The C6–C7 π bond order in trans-cinnamic acid from energy bounds alone

trans-Cinnamic acid, C₉H₈O₂, has the SMILES OC(=O)/C=C/c1ccccc1, whose order numbers its heavy atoms. It is held planar, with these (y, z) in Å: O1 (−0.98, 4.27), C2 (0.07, 3.40), O3 (1.22, 3.78), C4 (−0.39, 2.00), C5 (0.51, 1.00), C6 (0.24, −0.44), C7 (1.33, −1.33), C8 (1.14, −2.71), C9 (−0.16, −3.23), C10 (−1.25, −2.36), C11 (−1.06, −0.98), H on O1 (−0.59, 5.16). The other hydrogens lie on the outer bisectors, with C–H = 1.09 Å. Ĥ is the Coulomb Hamiltonian of 6 of its 12 valence π electrons (72 electrons in all are frozen) in 8 orbitals: π₄² π₅² π₆² of Hartree–Fock (RHF) in 6-31G, and the 5 virtual π combinations closest to the STO-3G space. Its rounded integrals define a finite-basis problem, not the continuum one. Energies are in mEh, with totals counted from E(RHF) = −495.006 Eh. The Fock levels are π₄ −422 (28% on C5), π₅ −351, π₆ −322 (24% on C4), π₇ 128 (24% on C5), π₈ 221, π₉ 244 (25% on C2), π₁₀ 351 (27% on C4) and π₁₁ 461 (22% on C6). Percentages are uncertified weights of orbitals on atoms and, below, of vectors in excitations i → a of the RHF determinant (only the largest are listed).

ψ is the lowest of 1176 ¹A′ states (in Cs), and A is the C6–C7 π bond order, ½(u†v + v†u) summed over spin, for their atomic p_x orbitals u and v. Operators are projected on these states. Atomic orbitals are the valence STO-3G functions, projected on all valence π orbitals, inactive ones included, and Löwdin-orthogonalized. Enclose ⟨A⟩ in ψ from the concavity of the lowest energy of Ĥ + λA, using a sharp floor under the second level and these trial states, found anew at each λ in fixed orbitals: configuration interaction truncated by excitation rank. Bounds are rounded outwards. Widths are taken from the printed bounds; other table entries, intermediate steps and diagnostics use unrounded values.

As exceptions, the worked example's bounds on ⟨A⟩, its δ, each λ* and ratios quoted in the text come from the printed numbers. The Ritz bound U is rounded up, and Temple's L down.

Shell by shell, RHF gives 0.3771 (frozen electrons) − 2×0.0013 (π₄) + 2×0.0059 (π₅) + 2×0.1234 (π₆) ≈ 0.633. A's spectrum lies between A₋ = −0.62 and A₊ = 1. With ψ as a trial state, the lowest ¹A′ level of Ĥ + λ(A − 0.63) obeys E₀(λ) ≤ E₀(0) + λ(⟨A⟩ − 0.63). So ⟨A⟩ is enclosed by a Ritz bound U ≥ E₀(0) and Temple's L = E − σ²/(β − E) ≤ E₀(±λ), where E and σ are a trial state's mean energy and spread. β is the second level (at λ = 0, 41% π₅ → π₇) rounded down, and is proved by an untimed Cholesky factorization after lifting the lowest state. λ is in mEh.

CISDT (466 functions) has U = −57.8. At λ = 200, L = −76.72 − 66.247²/(152 + 76.72) ≈ −96.0, so ⟨A⟩ ≥ 0.63 + (−96.0 + 57.8)/200 ≈ 0.43. At λ = −200, L = −68.87 − 61.010²/(226 + 68.87) ≈ −81.5, so ⟨A⟩ ≤ 0.63 + (−57.8 + 81.5)/200 ≈ 0.75.
λ | E | σ | β | L | ⟨A⟩
−1000 | −242.2 | 80.0 | 98 | −261.0 | ≤ 0.84
−500 | −118.3 | 64.8 | 210 | −131.1 | ≤ 0.78
−200 | −68.9 | 61.0 | 226 | −81.5 | ≤ 0.75
−100 | −60.4 | 61.0 | 217 | −73.8 | ≤ 0.79
−50 | −58.2 | 61.3 | 211 | −72.3 | ≤ 0.92
0 | −57.8 | 61.8 | 203 | −72.5 | –
50 | −59.2 | 62.5 | 193 | −74.8 | ≥ 0.29
100 | −62.8 | 63.5 | 182 | −79.3 | ≥ 0.41
200 | −76.7 | 66.2 | 152 | −96.0 | ≥ 0.43
500 | −178.5 | 84.5 | −23 | −224.4 | ≥ 0.29
1000 | −530.6 | 153 | −483 | −1019.6 | ≥ −0.34

Summed over excited states, the uncertified curvature −E₀″(0) is χ = 2×0.239²/263 (41% π₅ → π₇) + 2×0.0925²/332 (32% π₄ → π₇) + 2×0.0925²/367 (38% π₅ → π₇) + 2×0.111²/465 (20% π₅ → π₁₁) + … ≈ 0.000762. If the uncertainty δ = U − L(0) = 14.7 and χ stayed constant, ±λ would give a width of 2δ/λ + χλ, which is least, 0.30, at λ* = √(29.4/0.000762) ≈ 200. Of the actual 0.32, rounding aside, about 49% comes from curvature, 42% from the errors of L and the rest from the error of U.

For each trial space, trying round λ in a range set by λ*, the excitation gap and A's spread, and with the width in units of 0.0141, the distance from RHF's 0.6330 to the uncertified true 0.6189:
trial | dimension | ms each | δ | λ* | best λ tried | lower | upper | width
RHF | 1 | <0.1 | 240 | 790 | 200, −500 | A₋ | A₊ | 110
CISD | 136 | 1 | 20 | 230 | ±200 | 0.37 | 0.79 | 30
CISDT | 466 | 9 | 15 | 200 | ±200 | 0.43 | 0.75 | 23
CISDTQ | 901 | 68 | 0.50 | 36 | ±50 | 0.588 | 0.647 | 4.2
CISDTQ5 | 1126 | 140 | 0.23 | 25 | ±20 | 0.599 | 0.638 | 2.8

From CISDT to CISDTQ5, δ shrinks 65-fold and the width 8.2-fold. Of the uncertified shift, −0.0141, changes of occupation (chiefly π₄ −0.044, π₅ −0.055, π₆ −0.065, π₇ +0.055 and π₈ +0.052) supply −0.0154. The other 0.0013 is off-diagonal, A_pq times the density matrix, with its largest terms from π₇–π₉ (2×0.0832×(−0.0184) ≈ −0.0031), π₇–π₁₁ (2×0.114×0.00681 ≈ 0.0016) and π₆–π₇ (2×0.0262×0.0274 ≈ 0.0014).